Lower bounds from spin-reflection positivity for a seven-site cluster with 16 bonds in the attractive Hubbard model

The seven sites have one orbital each, and the 16 bonds are 1–2–…–7, 1–3, 1–6, 1–7, 2–4, 2–7, 3–6, 3–7, 4–6, 4–7 and 5–7. The Hamiltonian is H = −t Σ hᵢⱼ + Σ εᵢnᵢ + U Σ nᵢ↑nᵢ↓, where hᵢⱼ = Σσ (c†ᵢσ cⱼσ + h.c.) hops along a bond. Here t = 1 and U = −2, so energies are in units of t. The site energy εᵢ is 3 on sites 1 and 2, and 0 elsewhere.

E(N) is the lowest energy of this finite lattice model with N electrons. We certify E(6) and its even neighbours.

Bounds are rounded outwards (lower ones down, upper ones up), unless marked ≈. Differences and percentages come from the printed numbers, and errors marked < are rounded up.

Every multiplet of 6 electrons has a state with three of each spin. Its amplitudes form a 35×35 matrix W, indexed by the up and down occupations a and b. H acts as L(W) = TW + WT + D∘W, where T is the one-body operator for three spinless fermions, ∘ multiplies entries and D(a, b) = −2a·b. So D is minus a Gram matrix.

Replacing a Hermitian W by |W| can't raise that term and changes no other, so some lowest state has W₀ ⪰ 0 (Lieb). If W ≻ 0 and L(W) ⪰ eW, then E(6) tr(W₀W) = tr(W₀L(W)) ≥ e tr(W₀W). This matrix form of Barta's bound needs only 35×35 factorizations for 1,225 amplitudes. The one-electron levels are −4.260, −0.317, 0.697, 0.890, 1.643, 3.044 and 4.303. W = 1 has L(W) = 2T − 6, so the lowest three give e ≈ 2×(−3.880) − 6 = −13.760. The best determinant found gives −11.36479 and a converged Lanczos vector −11.67391. Errors below are measured from the latter, as shares of the correlation energy between the two, 0.30912.

The matrix exp(−βT) is a number-projected BCS state, and multiplying its entries by exp(−gD), a Gutzwiller factor, keeps it positive. With tr W² = 1 and δ = 10⁻⁷ added to the diagonal, the largest e and the Rayleigh quotient bracket E(6) (a dash is below −100):

β | g = 0 | g = 0.05 | g = 0.1 | g = 0.2 | g = 0.3
0.3 | [−12.35, −9.9] | [−12.40, −9.7] | [−12.46, −9.4] | [−12.61, −8.9] | [−12.8, −8.3]
0.5 | [−19.5, −10.96] | [−12.16, −10.92] | [−12.16, −10.82] | [−12.30, −10.4] | [−12.50, −9.9]
0.7 | [−98, −11.27] | [−14.4, −11.31] | [−12.05, −11.27] | [−12.14, −11.03] | [−12.36, −10.6]
1.5 | [–, −11.40] | [−26, −11.53] | [−14.6, −11.590] | [−12.56, −11.51] | [−12.8, −11.21]
3 | [–, −11.33] | [−40, −11.47] | [−27, −11.55] | [−19.8, −11.54] | [−17.7, −11.32]
10 | [–, −11.18] | [−78, −11.34] | [−48, −11.44] | [−30, −11.47] | [−24, −11.29]

The best lower bound here, at β = 0.7 and g = 0.1, errs by 122%, and the best upper bound, at β = 1.5 and g = 0.1, by 27%. The latter state's own lower bound is worse than that of W = 1. Lanczos vectors grown from W = 1 needn't be positive, so δ is tuned for their lower bounds.

steps | least eigenvalue of W | δ | E(6) ≥ | error | E(6) ≤ | error
4 | −0.03 | 0.1 | −12.27 | 193% | −11.022 | 211%
8 | −0.006 | 0.1 | −11.99 | 102% | −11.625 | 16%
12 | −0.002 | 0.1 | −11.94 | 86% | −11.6656 | 2.7%
16 | −9×10⁻⁴ | 0.01 | −11.744 | 23% | −11.67320 | 0.23%
24 | 3×10⁻⁵ | 0.001 | −11.6785 | 1.5% | −11.67391 | <0.004%

After 60 Lanczos steps, W's eigenvalues begin 0.833, 0.496, 0.166, 0.139 and 0.080. With δ = 10⁻⁷ it proves −11.67392 ≤ E(6) ≤ −11.67391, in 0.02 s. Other sectors go the same way.

N | size of W | free electrons | E(N) ≥ | E(N) ≤ | E(N) − E(N − 2)
2 | 7 | −8.520 | −8.9412 | −8.9411 | –
4 | 21 | −9.154 | −11.1095 | −11.1094 | [−2.1684, −2.1682]
6 | 35 | −7.760 | −11.6740 | −11.6739 | [−0.5646, −0.5644]
8 | 35 | −5.980 | −12.1218 | −12.1217 | [−0.4479, −0.4477]
10 | 21 | −2.694 | −11.9083 | −11.9082 | [0.2134, 0.2136]

So at N = 6 the next pair costs 0.1165 to 0.1169 more than the last, against 0.386 for free electrons.